Frustrating spins 1 on a polyhedron of 2 triangles and 4 quadrilaterals

All 7 sites have spin s = 1. H = Σ J Sᵢ·Sⱼ over 11 bonds:
J = 1 on 1–2, 1–4, 1–6, 3–7, 5–7, 6–7
J = x on 2–3, 2–6, 3–4, 4–5, 5–6
As x rises from 0, bound the first point x* at which the ground state's total spin changes.

Bounds are rounded outwards (lower ones down, upper ones up), and the intercepts and slopes of the states' lines are rounded up. Percentages come from the printed bounds.

Write H = A + xB. For x ≤ 0, Lieb–Mattis applies to the sublattices {1,7} and {2…6}, of spins 2×1 = 2 and 5×1 = 5, so S = 3. Let E be the lowest energy with S = 3, and F that of the other 7 sectors. Certified diagonalization (<0.1 s) gives, at x = 0:
S | multiplets | energy ≥ | slope ⟨B⟩ ≤
0 | 36 | −6.601 | −3.792
1 | 91 | −7.087 | −2.155
2 | 105 | −7.506 | 0.587
3 | 84 | −7.890 | 4.380
4 | 49 | −5.280 | 4.634
5 | 21 | −2.190 | 4.657
6 | 6 | 1.585 | 4.811
The one sector left out has energy ≥ 5.999.

Split B into solvable pieces, with S(…) summing spins:
  0.5 S₂·S(3,6) ≥ −0.5×1×(2 + 1) = −1.5; likewise S₅·S(4,6)
  0.5 S₃·S(2,4) ≥ −0.5×1×(2 + 1) = −1.5; likewise S₄·S(3,5)
  0.5 S₆·S(2,5) ≥ −0.5×1×(2 + 1) = −1.5
Pairs in several pieces get their full J: 2×0.5 = 1 on 2–3, 2–6, 3–4 (and pairs equivalent by symmetry). So B ≥ −2×1.5 − 2×1.5 − 1.5 = −7.5. By Weyl, F ≥ −7.506 − 7.5x while E's state at x = 0 gives E ≤ −7.889 + 4.38x, so x* ≥ 0.383/11.88 ≥ 0.0322.

E and F are concave, so they lie above their chords and below their states' lines ⟨A⟩ + x⟨B⟩. The spin holds while one of E's lines is under F's chords, and has changed once one of F's lines is under E's chords. A coarse scan first finds the spin changed at x = 0.5, so start there.
x = 0.5: E ≥ −6.01 with line −7.284 + 2.55x, and F ≥ −8.699 (S = 0) with line −6.431 − 4.533x.
  −7.889 + 4.38x minus F's chord is −0.383 at 0 and 3 at 0.5, so x* ≥ 0.5×0.383/3.383 ≥ 0.056.
  S = 2's line from x = 0, −7.505 + 0.587x, minus E's chord is 0.385 at 0 and −1.2015 at 0.5, so x* ≤ 0.5×0.385/1.5865 ≤ 0.122.
x = 0.1: E ≥ −7.459 with line −7.881 + 4.236x, and F ≥ −7.456 (S = 2) with line −7.495 + 0.402x.
  [0, 0.1] is safe: at worst, at 0.1, −7.457 < −7.456.
  −7.881 + 4.236x minus F's chord is −0.0014 at 0.1 and 2.936 at 0.5, so x* ≥ 0.1 + 0.4×0.0014/2.9374 ≥ 0.1001.
  −7.495 + 0.402x minus E's chord is 0.0042 at 0.1 and −1.284 at 0.5, so x* ≤ 0.1 + 0.4×0.0042/1.2882 ≤ 0.1014.
x = 0.102: E ≥ −7.4497 with line −7.8813 + 4.2326x, and F ≥ −7.455 (S = 2) with line −7.4955 + 0.3981x.
  −7.8813 + 4.2326x minus F's chord is −0.00204 at 0.1 and 0.0054252 at 0.102, so x* ≥ 0.1 + 0.002×0.00204/0.0074652 ≥ 0.1005.
  −7.4955 + 0.3981x minus E's chord is 0.00331 at 0.1 and −0.0051938 at 0.102, so x* ≤ 0.1 + 0.002×0.00331/0.0085038 ≤ 0.1008.

So 0.1005 ≤ x* ≤ 0.1008. The width is 0.30% of the lower end, and Weyl's bound reached 32% of that end. To first order in x, S = 2 would cross at (−7.506 + 7.89)/(4.38 − 0.587) ≈ 0.101. Classical spins start to cant near 0.0945. Further diagonalization finds a ground state with S = 2 at x = 0.101; S = 0 at x = 0.5, 1, 1.5, 2, 3, 5 and 10.